⁴³Sc in the f7/2–p3/2–p1/2–f5/2 shell model with a contact force, spin 11/2

⁴³Sc is modelled as one proton and two neutrons outside an inert ⁴⁰Ca core, in the finite basis of the orbits 0f7/2, 1p3/2, 1p1/2 and 0f5/2 at ε = 0, 2.1, 4 and 6.5 MeV. They interact only through the contact force −C b³ δ(r₁ − r₂), for oscillator orbitals of length b, with C = 80 MeV for pairs of isospin 0 and 60 MeV for isospin 1. Bound E, the lowest of the 52 levels with spin I = 11/2.

Bounds are rounded outwards (lower ones down, upper ones up). Gaps come from the printed numbers, and each set of other percentages is rounded to sum to 100%, counting any unlisted rest.

Some diagonal elements of the interaction V, in MeV:
f7/2–f7/2, J = 0…7: −2.92, −2.04, −0.69, −0.96, −0.34, −0.91, −0.17, −1.59
f7/2–p3/2, J = 2…5: −0.75, −0.83, −0.07, −1.46 (T = 0) and −0.84, 0, −0.26, 0 (T = 1)
p3/2–p3/2, J = 0…3: −2.16, −1.73, −0.43, −1.73
Between J = 0 pairs in f7/2, p3/2, p1/2, f5/2, V ≈ [−2.92, −1.16, −0.82, −2.53; −1.16, −2.16, −1.53, −1.01; −0.82, −1.53, −1.08, −0.71; −2.53, −1.01, −0.71, −2.19].

Average over all determinants of protons (f7/2)¹, neutrons (f7/2)². Pair counts times means of the unrounded V, isospin 0 then 1, are (9/8)·(−1.297) + 1.875·(−0.417) for f7/2–f7/2. With Σε = 0, this centroid, taken without regard to spin, is −2.24.

H is the sum over 3 pairs of V + (ε₁ + ε₂)/2, whose lowest eigenvalues, with their (J, T), are at least −5.924 (1, 0), −4.495 (0, 1), −1.983 (3, 0) and −1.588 (7, 0). So E ≥ 3·(−5.924) ≥ −17.78.

Minimizing ⟨H⟩ over two-body density matrices that obey necessary conditions gives a lower bound. Coupled to good angular momentum, the matrix has 195 entries, with ⟨I²⟩ = 143/4 (which fixes the spin only on average) and ⟨T²⟩ ≥ 3/4. D, Q and G require ⟨O†O⟩ ≥ 0 for O = aa, a†a† and a†a, and T1 and T2 require ⟨O†O + OO†⟩ ≥ 0 for a†a†a† and a†a†a, in blocks labelled by the rank and isospin of O. Where a row's optimum clearly violates a block not yet imposed, one is named.
conditions | blocks, largest size | E ≥ | gap | violated eigenvalue | time
D | 14, 8 | −9.66 | 73% | G(1, 0): −0.038 | 60 ms
DQ | 28, 8 | −9.66 | 73% | G(1, 0): −0.038 | 0.1 s
DG | 30, 13 | −8.26 | 56% | T2(7/2, 1/2): −0.053 | 0.2 s
DQG | 44, 13 | −8.26 | 56% | T2(7/2, 1/2): −0.053 | 0.2 s
+T1 | 63, 61 | −8.26 | 56% | T2(7/2, 1/2): −0.053 | 2 s
+T2 | 84, 183 | −7.73 | 50% | – | 38 s
From above, diagonalization (107 states, 10 ms) gives −3.58. So −7.73 ≤ E ≤ −3.58 MeV, with the lower bound from the +T2 row, whose own certificate isn't printed. Gaps to that upper bound are shares of 8.37 MeV, the depth of V's lowest eigenvalue.

In the trial state, the DQG certificate's squares make up its gap of 4.68 MeV (D 55%, G 45%). Of its 16 G blocks, these matter most. Listed, from unrounded values, are the lowest eigenvalue at the DQ optimum, the MeV lost if the block is dropped, its squares' value in the trial state, and the main transitions in its leading square.
block | eigenvalue | loss | value | transitions
(1, 0) | −0.04 | 0.17 | 0.28 | 55% f5/2→f7/2, 21% f5/2→f5/2, 11% p1/2→p3/2
(5, 0) | −0.01 | 0.079 | 0.65 | 71% f5/2→f7/2, 22% f5/2→f5/2, 4% f7/2→f5/2
(4, 0) | −0.02 | 0.031 | 0.63 | 39% f5/2→p3/2, 23% p1/2→f7/2, 17% p3/2→f5/2
(2, 0) | −0.02 | 0.024 | 0.42 | 37% p3/2→f7/2, 25% f5/2→p1/2, 19% p1/2→f5/2

The orbits' occupations (uncertified), and the number of pairs in the fullest J = 0 isotriplet:
optimum | f7/2 | p3/2 | p1/2 | f5/2 | pairs
DQ | 2.39 | 0.33 | 0.10 | 0.18 | 1.50
DQG | 2.62 | 0.18 | 0.05 | 0.15 | 1.27
+T1 | 2.62 | 0.18 | 0.05 | 0.15 | 1.27
+T2 | 2.60 | 0.18 | 0.06 | 0.17 | 0.90
diagonalization | 2.73 | 0.20 | 0.03 | 0.04 | 0

With ⟨H⟩ ≤ −3.58 added, the last rung proves that the lowest state has, on average, 1.03 to 3.00 nucleons in f7/2, 0.00 to 1.69 in p3/2, 0.00 to 0.97 in p1/2 and 0.00 to 1.22 in f5/2.